The O1–B2 π bond order in boroxine from density matrices under an energy cap

Boroxine, B₃H₃O₃, is the planar ring O–BH–O–BH–O–BH, numbered 1 to 6 in that order. The ring atoms lie on a circle in the yz plane, with z pointing from its centre to O1 and numbers increasing from +z towards +y, and outside bonds are radial. Its bonds, and their symmetric copies, are O1–B2 = 1.37 and B–H = 1.19 Å. Ĥ is the Coulomb Hamiltonian of 6 π electrons (36 more are frozen) in 6 orbitals: π₁² π₂² π₃² of Hartree–Fock (RHF) in cc-pVDZ, and the 3 virtual π combinations closest to the STO-3G space. Its rounded integrals define a finite-basis problem, not the continuum one. Energies are in mEh, with totals counted from E(RHF) = −300.708 Eh. The Fock levels are π₁ −640, π₂ −544, π₃ −544, π₄ 231, π₅ 231 and π₆ 352. Percentages are uncertified weights of vectors in excitations i → a of the RHF determinant (only the largest are listed).

ψ is the lowest of 95 ¹A₁ states (in C₂v), and A is the O1–B2 π bond order, ½(u†v + v†u) summed over spin, for their atomic p_x orbitals u and v, averaged over its C₂v images. Operators are projected on these states. Atomic orbitals are the valence STO-3G functions, projected on the active orbitals and Löwdin-orthogonalized. Enclose ⟨A⟩ in ψ by semidefinite programs over the 204 elements of the one- and two-electron density matrices, given the electron number N, the spin S and an upper bound U on the energy. Bounds are rounded outwards. Widths are taken from the printed bounds; other table entries, intermediate steps and diagnostics use unrounded values.

The one-electron matrix of A has the rounded eigenvalues −0.354, 0 (×4), 0.354. Filling the unrounded ones from either end with 3 pairs gives A₋ = −0.71 ≤ A ≤ A₊ = 0.71. Shell by shell, RHF gives 2×0.1528 (π₁) + 2×0.1012 (π₃) ≈ 0.508. Every state has ⟨O†O⟩ ≥ 0 for O ~ aa (D), a†a† (Q) and a†a (G), and ⟨O†O + OO†⟩ ≥ 0 for aaa (T1) and a†aa (T2). For O ~ a†a that keep its spin and spatial symmetry, the eigenstate ψ also obeys 7 Brillouin equations ⟨[Ĥ, O]⟩ = 0 (B) and, being the lowest, stability, ⟨[O†, [Ĥ, O]]⟩ ≥ 0 (St). So ⟨A⟩ lies between the extremes of A over all density matrices that pass these tests and have ⟨Ĥ⟩ ≤ U; no gap is needed. With U = −16.58, from full CI, verified dual solutions give these intervals, whose widths are in units of 0.00739, the distance from RHF's 0.50784 to the uncertified true 0.51523:
conditions | largest block | seconds | energy ≥ | ⟨A⟩ | width
D and occupations ≤ 2 | 13 | 0.20 | −1497 | [−0.71, 0.71] | 190
DQ | 13 | 0.20 | −43 | [0.31, 0.63] | 43
DQG | 20 | 0.41 | −23.2 | [0.45, 0.58] | 18
DQG + B | 20 | 0.40 | −23.2 | [0.503, 0.523] | 2.7
DQG + T1 + T2 | 112 | 6.7 | −16.622 | [0.5103, 0.5201] | 1.3
DQG + T1 + T2 + B | 112 | 6.6 | −16.622 | [0.5145, 0.5159] | 0.19

B removes 85% of the DQG width. It cannot raise the energy bound, since the relaxed set is closed under orbital rotations. T1 and T2 take the distance from that bound to U from 6.62 to 0.042, for which a square-root law predicts a width of 0.13×√(0.042/6.62) ≈ 0.010; it is 0.0098. Keeping occupations between 0 and 2, DQG + B gives [0.502, 0.524] without D, [0.497, 0.525] without Q and [0.32, 0.56] without G.

On states of this N and S, with the squares O†O sorted by O's spin, the DQG certificates read, with rounded multipliers, A − 0.45 ⪰ 0.00535(U − Ĥ) + squares, whose mean in ψ includes 38% from singlet G, 27% from triplet G and 18% from singlet Q; and 0.58 − A ⪰ 0.00381(U − Ĥ) + squares, whose mean in ψ includes 44% from triplet G, 33% from singlet G and 14% from singlet Q. DQG's extreme one-electron density matrices (uncertified) differ most in:
element | of A | at the minimum | in ψ | at the maximum
π₃–π₅ | 0.132 | −0.061 | 0.033 | 0.126
π₃–π₆ | 0.166 | −0.092 | 0.000 | 0.094
π₁–π₆ | 0.067 | 0.015 | 0.028 | 0.075
π₁–π₅ | 0.052 | −0.031 | 0.000 | 0.018
The minimum has |⟨[Ĥ, O]⟩| = 130 for the rotation of π₃ into π₆, and a violated doublet T2 condition, led by a†(π₂) a(π₂) a(π₆). The maximum has |⟨[Ĥ, O]⟩| = 140 for the rotation of π₃ into π₆, and a violated doublet T2 condition, led by a†(π₃) a(π₂) a(π₆).

Looser caps give these intervals, beside the extremes over genuine states under the same cap:
cap U | all ¹A₁ states (uncertified) | DQG | DQG + B | DQG + B + St
none | – | [−0.71, 0.71] | [−0.54, 0.63] | [−0.09, 0.61]
0 (RHF) | [0.40, 0.60] | [0.38, 0.62] | [0.480, 0.528] | [0.480, 0.528]
−16.1 (CISD) | [0.498, 0.531] | [0.44, 0.58] | [0.502, 0.523] | [0.502, 0.523]
−16.58 (full CI) | [0.5136, 0.5168] | [0.45, 0.58] | [0.503, 0.523] | [0.503, 0.523]

Under the RHF and CISD caps, DQG + B gives a narrower interval than perfect knowledge of which density matrices belong to states would. With no cap, B and St leave 49% of DQG's interval, and B alone 82%. The RHF value, 0.50784, is first excluded by DQG + T1 + T2, and DQG + T1 + T2 + B proves that correlation in this space raises ⟨A⟩ by 0.0066 to 0.0081.